TE gap above band 4 of a square photonic crystal of round holes, with plane group p4gm

Light in the plane of an infinite crystal obeys −∇·(∇H/ε) = (2πν)² H, for the field perpendicular to the plane, where ν is 1 over the vacuum wavelength. The cell is spanned by perpendicular vectors of length 1. With centres in fractional coordinates, ε = 1 in discs of radius 0.08 centred at (0, 0) and (1/2, 1/2); ε = 1 in discs of radius 0.17 centred at (0.2, 0.7), (0.3, 0.2), (0.7, 0.8) and (0.8, 0.3); and ε = 12 elsewhere. Bound max ν₄(k) and min ν₅(k) over the Brillouin zone.

Bounds, including that on |k|, are rounded outwards (lower ones down, upper ones up). So are the percentages that bound gap/midgap, which come from the printed bounds on ν.

Wave vectors are listed in the reciprocal basis, so exp(2πi G·r) is periodic for integers G = (h, j), and |G|² = h² + j². The discs fill f = 2×π×0.08² ≈ 0.04021 and 4×π×0.17² ≈ 0.3632 of the cell. So 1/ε has mean 0.4531 and Fourier coefficients (11/12) × Σ f F S, where F = 2J₁(x)/x at x = 2π|G| × radius, and S is the mean of exp(−2πi G·r) over the centres. These are the first few, with each entry calculated from unrounded values:

G | G² | x | F | S | coefficient
(1, 0) | 1 | 0.50, 1.07 | 0.969, 0.864 | 0, 0 | 0
(1, 1) | 2 | 0.71, 1.51 | 0.938, 0.741 | 1, −0.095 | 0.0110
(2, 0) | 4 | 1.01, 2.14 | 0.879, 0.528 | 1, −0.809 | −0.1099
(2, 1) | 5 | 1.12, 2.39 | 0.850, 0.438 | 0, 0.559 | 0.0814
(2, 2) | 8 | 1.42, 3.02 | 0.768, 0.219 | 1, 0.655 | 0.0761
(3, 0) | 9 | 1.51, 3.20 | 0.741, 0.162 | 0, 0 | 0
(3, 1) | 10 | 1.59, 3.38 | 0.716, 0.112 | 1, 0.25 | 0.0357

Write [g] for a function's matrix in the kept plane waves. Ritz's method, with [1/ε], gives upper bounds. By Cauchy–Schwarz, multiplication by a positive g is at least the operator that is [1/g]⁻¹ on those waves and 0 on the rest. Apply that to g = 1/ε − 1/c, with a constant c > 12. The omitted waves then decouple and see ε = c. So replacing [1/ε] by 1/c + [1/g]⁻¹ gives lower bounds, so long as each omitted wave has |k + G|² ≥ cν².

Symmetry and time reversal leave 1/8 of the zone, a triangle with corners Γ = (0, 0), X = (1/2, 0) and M = (1/2, 1/2). There |k| ≤ 0.708, so c = (least omitted |G| − 0.708)²/0.6², rounded down, serves up to ν = 0.6. The usual inverse rule, [ε]⁻¹, is the limit c → ∞, which has no such guarantee. Where a coarse search puts the edges:

waves | next G² | c | ν₄ at (1/8, 1/8) | ν₅ at Γ | ν₅ by the inverse rule | time
21 | 8 | 12.4 | [0.337, 0.673] | [0.304, 0.684] | 0.447 | 5 ms
61 | 20 | 39.3 | [0.408, 0.515] | [0.449, 0.659] | 0.464 | 12 ms
193 | 64 | 147 | [0.415, 0.446] | [0.465, 0.520] | 0.466 | 81 ms
593 | 193 | 482 | [0.416, 0.433] | [0.467, 0.497] | 0.468 | 0.9 s

With 593 waves, the symmetry points and corners have:

k | vacuum ν² | ν₄ | ν₅
Γ | 0, 1 (×4) | [0.414, 0.431] | [0.467, 0.497]
X | 1/4 (×2), 5/4 (×4) | [0.388, 0.405] | [0.512, 0.543]
M | 1/2 (×4), 5/2 (×8) | [0.284, 0.300] | [0.562, 0.590]

The quadratic form is convex in k. So on a triangle, the top Ritz value in the centre's four lowest states is greatest at a corner, and bounds ν₄ from above. Five triangles give ν₄ ≤ 0.446:

corners | its ν there
Γ, (1/4, 0), (1/8, 1/8) | 0.446, 0.445, 0.440
(1/8, 1/8), (1/4, 0), (1/4, 1/4) | 0.440, 0.446, 0.434
(1/4, 0), X, (1/4, 1/4) | 0.444, 0.438, 0.444
(1/4, 1/4), X, (1/2, 1/4) | 0.434, 0.444, 0.381
(1/4, 1/4), (1/2, 1/4), M | 0.438, 0.375, 0.327

For ν₅, take the lower-bound form, replace it by its tangent in k at the centre, and add a large penalty, of rank four, on its own four lowest states there. The least eigenvalue is then at most ν₅², and concave in k, so it's least at a corner. Five triangles give ν₅ ≥ 0.460:

corners | its ν there
Γ, (1/8, 0), (1/8, 1/8) | 0.460, 0.473, 0.478
(1/8, 0), (1/4, 0), (1/8, 1/8) | 0.474, 0.488, 0.478
(1/8, 1/8), (1/4, 0), (1/4, 1/4) | 0.480, 0.479, 0.509
(1/4, 0), X, (1/4, 1/4) | 0.484, 0.493, 0.498
(1/4, 1/4), X, M | 0.506, 0.466, 0.533

Now bisect the worst cell repeatedly, each half keeping its parent's bound if that is better.

triangles | max ν₄ ≤ | min ν₅ ≥ | gap/midgap ≥ | time
1 + 1 | 0.556 | 0.379 | not proved | 0.3 s
5 + 5 | 0.446 | 0.460 | 3.0% | 2.0 s
20 + 20 | 0.437 | 0.467 | 6.6% | 7.7 s
80 + 20 | 0.433 | 0.467 | 7.5% | 12 s

So 0.433 < ν < 0.467 has no TE mode. Conversely ν₄ ≥ 0.416 at (1/8, 1/8) and ν₅ ≤ 0.497 at Γ, which encloses both edges and limits the ratio to 17.8%. Before rounding, the cutoff's uncertainty in those two levels makes up nearly all of the enclosures' combined width. The Ritz states of ν₄ at Γ and ν₅ at Γ hold 89% and 75% of their electric energy where ε = 12.

TM modes fill this gap: band 5 runs from below 0.374 at Γ to above 0.504 at M.

With 293 waves and other sizes:

radius | max ν₄ | min ν₅
0.065, 0.155 | [0.393, 0.415] | [0.428, 0.464]
0.075, 0.165 | [0.406, 0.431] | [0.452, 0.491]
0.085, 0.175 | [0.421, 0.452] | [0.480, 0.524]
0.095, 0.185 | [0.440, 0.481] | [0.513, 0.575]